A one-dimensional cluster A₂BC with contact forces

The real line holds two bosons A of mass 4, one particle B of mass 1 and one particle C of mass 2. H = Σpᵢ²/2mᵢ + Σgᵢⱼδ(xᵢ − xⱼ) over six pairs (ħ = 1), where g(AA) = 0, g(AB) = −1, g(AC) = −1 and g(BC) = −1. Is A₂BC stable, and where is the bottom E of its spectrum?

Decimal bounds, including those on the margin of stability, are rounded outwards (lower ones down, upper ones up). Percentages come from the printed bounds.

A pair of reduced mass μ has the cusp exp(−κ|x|), with κ = −μg: κ(AA) = 0 × 2 = 0, κ(AB) = 1 × 4/5 = 4/5, κ(AC) = 1 × 4/3 = 4/3 and κ(BC) = 1 × 2/3 = 2/3. So AB is bound at −½ × 4/5 × 1 = −2/5, AC is bound at −½ × 4/3 × 1 = −2/3 and BC is bound at −½ × 2/3 × 1 = −1/3.

Hall–Post: the internal kinetic energy is the sum of the pairs' relative ones with weights (mᵢ + mⱼ)/11, and each weight divides that pair's energy. That gives E ≥ −2 × (2/5)/(5/11) − 2 × (2/3)/(6/11) − (1/3)/(3/11) = −407/75 ≥ −5.4267.

Barta: E is at least the least Hψ/ψ of any positive ψ. The product ψ of the six cusps cancels every δ, and decays in each gap at the rate a = Σκ of the pairs spanning it. With vᵢ = −∂ᵢ ln ψ/mᵢ, the six orderings up to reflection have
ordering | a | v | Hψ/ψ = −Σ½mv² | probability
AABC | 32/15, 64/15, 10/3 | −8/15, −8/15, 14/15, 5/3 | −128/225 − 128/225 − 98/225 − 25/9 = −979/225 | 119/1196
AACB | 32/15, 64/15, 34/15 | −8/15, −8/15, 1, 34/15 | −128/225 − 128/225 − 1 − 578/225 = −353/75 | 175/1196
ABAC | 32/15, 14/5, 10/3 | −8/15, −2/3, −2/15, 5/3 | −128/225 − 2/9 − 8/225 − 25/9 = −811/225 | 136/897
ABCA | 32/15, 14/5, 32/15 | −8/15, −2/3, 1/3, 8/15 | −128/225 − 2/9 − 1/9 − 128/225 = −331/225 | 425/1794
ACAB | 32/15, 14/5, 34/15 | −8/15, −1/3, 2/15, 34/15 | −128/225 − 1/9 − 8/225 − 578/225 = −739/225 | 200/897
BAAC | 34/15, 14/5, 10/3 | −34/15, −2/15, −2/15, 5/3 | −578/225 − 8/225 − 8/225 − 25/9 = −1219/225 | 128/897
The least value, in BAAC, proves E ≥ −1219/225 ≥ −5.4178. The probabilities go as 1/Πa, and averaging gives E ≤ −47389/13455 ≤ −3.5220.

The v need not be a gradient. Squaring ∂ᵢ + mᵢvᵢ proves E ≥ −max Σ½mv² whenever the separation speeds of two neighbours, before and after their exchange, add up to at least −2g: 0 for AA, 2 for AB, 2 for AC and 2 for BC. The optimum rounds to this, with v reversed and negated in mirror images.
ordering | v | Σ½mv²
AABC | −0.5, −0.5, 0.79, 1.58 | 3.80845
AACB | −0.48, −0.48, 0.86, 2.07 | 3.80365
ABAC | −0.78, −0.57, 0.14, 1.55 | 3.82095
ABCA | −0.93, −0.66, 0.34, 0.93 | 3.793
ACAB | −0.77, −0.28, 0.38, 2.11 | 3.77905
BAAC | −1.9, −0.11, −0.11, 1.4 | 3.8134
In BAAC, for instance, BA has 1.79 + 0.21 = 2 with ABAC, AA has 2 × 0 = 0 and AC has 1.51 + 0.49 = 2 with BACA. Hence E ≥ −3.82095.

For an upper bound, let the rate in a gap depend freely on the two groups that it separates: a = 2.7 for A–ABC, 2.1 for B–A₂C, 3.1 for C–A₂B, 4.1 for A₂–BC and 3.3 for AB–AC.
ordering | probability | v | Σ½mv² | contacts Σga
AABC | 0.1166 | −0.675, −0.35, 1, 1.55 | 4.059 | −4.1 − 3.1 = −7.2
AACB | 0.1721 | −0.675, −0.35, 1, 2.1 | 4.361 | −4.1 − 2.1 = −6.2
ABAC | 0.1449 | −0.675, −0.6, 0.05, 1.55 | 3.499 | −2.7 − 3.3 − 3.1 = −9.1
ABCA | 0.1663 | −0.675, −0.6, 0.3, 0.675 | 2.093 | −2.7 − 3.3 − 2.7 = −8.7
ACAB | 0.2138 | −0.675, −0.3, 0.3, 2.1 | 3.386 | −2.7 − 3.3 − 2.1 = −8.1
BAAC | 0.1863 | −2.1, −0.3, 0.05, 1.55 | 4.793 | −2.1 − 3.1 = −5.2
The unrounded entries give E ≤ −3.6770, and sums of 3, 8 and 24 such functions, with identical particles told apart and then symmetrized, give −3.6878, −3.7165 and −3.7193 (1.1 s).

Against E ≤ −3.7193, relative gaps are 46% for Hall–Post, 46% for Barta and 2.2% for the unrounded v, whose bound is −3.8026 (10 ms). Uncertified, the optimum's multipliers (and the trial state) give probability 0.202 (0.214) to ACAB, 0.224 (0.195) to BAAC and 0.194 (0.179) to AACB, the trial state's three likeliest orderings, while ⟨δ⟩ is 1.15 (1.31) for AA, 1.36 (1.32) for AB, 1.79 (1.75) for AC and 1.31 (1.28) for BC.

The same bound on the fragments gives thresholds of at least −1.8518 for A + ABC, at least −1.5279 for B + A₂C, −16/15 for AB + AC, at least −1.0001 for C + A₂B and −1/3 for A₂ + BC. So A₂BC is stable, by at least 1.8675, or about 50% of |E|.